The valence population of Br in GeBr⁺ from density matrices under an energy cap

GeBr⁺ has a bond of 2.22 Å, with z pointing from Ge to Br. Ĥ is the Coulomb Hamiltonian of 10 electrons (56 more are frozen) in 8 orbitals: 13σ² 14σ² 7π⁴ 15σ² of Hartree–Fock (RHF) in cc-pVTZ, and the 3 virtual combinations closest to the STO-3G space. Its rounded integrals define a finite-basis problem, not the continuum one. Energies are in mEh, with totals counted from E(RHF) = −4647.634 Eh. The Fock levels are 13σ −1254 (87% on Br), 14σ −870 (65% on Ge), 7π −662 (91% on Br), 15σ −653 (55% on Ge), 8π −186 (91% on Ge) and 16σ 9 (67% on Ge). Percentages are uncertified weights of orbitals on atoms and, below, of vectors in excitations i → a of the RHF determinant (only the largest are listed).

ψ is the lowest of 328 ¹A₁ states (in C₂v), and A is the valence population of Br, the number of electrons in its atomic orbitals. Operators are projected on these states. Atomic orbitals are the valence STO-3G functions, projected on the active orbitals and Löwdin-orthogonalized. Enclose ⟨A⟩ in ψ by semidefinite programs over the 352 elements of the one- and two-electron density matrices, given the electron number N, the spin S and an upper bound U on the energy. Bounds are rounded outwards. Widths are taken from the printed bounds; other table entries, intermediate steps and diagnostics use unrounded values.

The one-electron matrix of A has the rounded eigenvalues 0 (×4), 1 (×4). Filling the unrounded ones from either end with 5 pairs gives A₋ = 2 ≤ A ≤ A₊ = 8. Shell by shell, RHF gives 2×0.8710 (13σ) + 2×0.3486 (14σ) + 4×0.9128 (7π) + 2×0.4478 (15σ) ≈ 6.986. Every state has ⟨O†O⟩ ≥ 0 for O ~ aa (D), a†a† (Q) and a†a (G), and ⟨O†O + OO†⟩ ≥ 0 for aaa (T1) and a†aa (T2). For O ~ a†a that keep its spin and spatial symmetry, the eigenstate ψ also obeys 8 Brillouin equations ⟨[Ĥ, O]⟩ = 0 (B) and, being the lowest, stability, ⟨[O†, [Ĥ, O]]⟩ ≥ 0 (St). So ⟨A⟩ lies between the extremes of A over all density matrices that pass these tests and have ⟨Ĥ⟩ ≤ U; no gap is needed. With U = −47.37, from full CI, verified dual solutions give these intervals, whose widths are in units of 0.0912, the distance from RHF's 6.9860 to the uncertified true 6.8948:
conditions | largest block | seconds | energy ≥ | ⟨A⟩ | width
D and occupations ≤ 2 | 16 | 0.50 | −3365 | [3.14, A₊] | 53
DQ | 16 | 0.75 | −205 | [5.11, 7.29] | 24
DQG | 24 | 1.7 | −52.2 | [6.72, 7.04] | 3.5
DQG + B | 24 | 1.5 | −52.2 | [6.81, 6.94] | 1.4
DQG + T1 + T2 | 160 | 33 | −47.52 | [6.867, 6.920] | 0.58
DQG + T1 + T2 + B | 160 | 32 | −47.52 | [6.883, 6.904] | 0.23

B removes 59% of the DQG width. It cannot raise the energy bound, since the relaxed set is closed under orbital rotations. T1 and T2 take the distance from that bound to U from 4.83 to 0.15, for which a square-root law predicts a width of 0.32×√(0.15/4.83) ≈ 0.056; it is 0.053. Keeping occupations between 0 and 2, DQG + B gives [6.80, 6.96] without D, [6.66, 6.97] without Q and [5.29, 6.98] without G.

On states of this N and S, with the squares O†O sorted by O's spin, the DQG certificates read, with rounded multipliers, A − 6.72 ⪰ 0.0163(U − Ĥ) + squares, whose mean in ψ includes 64% from singlet G, 16% from singlet Q and 13% from triplet G; and 7.04 − A ⪰ 0.0156(U − Ĥ) + squares, whose mean in ψ includes 60% from singlet G, 16% from triplet G and 13% from singlet Q. DQG's extreme one-electron density matrices (uncertified) differ most in:
element | of A | at the minimum | in ψ | at the maximum
7π–8π | 0.282 | −0.143 | −0.064 | 0.005
15σ–16σ | 0.346 | 0.007 | 0.033 | 0.074
13σ–16σ | 0.24 | −0.013 | 0.005 | 0.031
14σ–16σ | 0.211 | −0.033 | −0.020 | 0.007
The minimum has |⟨[Ĥ, O]⟩| = 83 for the rotation of 15σ into 16σ, and a violated doublet T2 condition, led by a†(7π) a(7π) a(8π). The maximum has |⟨[Ĥ, O]⟩| = 84 for the rotation of 15σ into 16σ, and a violated doublet T2 condition, led by a†(8π) a(16σ) a(15σ).

Looser caps give these intervals, beside the extremes over genuine states under the same cap:
cap U | all ¹A₁ states (uncertified) | DQG | DQG + B | DQG + B + St
none | – | [A₋, A₊] | [2.02, 7.68] | [4.07, 7.18]
0 (RHF) | [6.40, 7.35] | [6.36, 7.36] | [6.62, 7.06] | [6.62, 7.03]
−43.9 (CISD) | [6.76, 7.02] | [6.67, 7.08] | [6.79, 6.96] | [6.79, 6.96]
−47.37 (full CI) | [6.890, 6.900] | [6.72, 7.04] | [6.81, 6.94] | [6.81, 6.94]

Under the RHF and CISD caps, DQG + B gives a narrower interval than perfect knowledge of which density matrices belong to states would. With no cap, B and St leave 52% of DQG's interval, and B alone 94%. The RHF value, 6.98595, is first excluded by DQG + B, and DQG + T1 + T2 + B proves that correlation in this space lowers ⟨A⟩ by 0.081 to 0.103. The net charge on Br, 7 − ⟨A⟩, lies in [0.096, 0.117].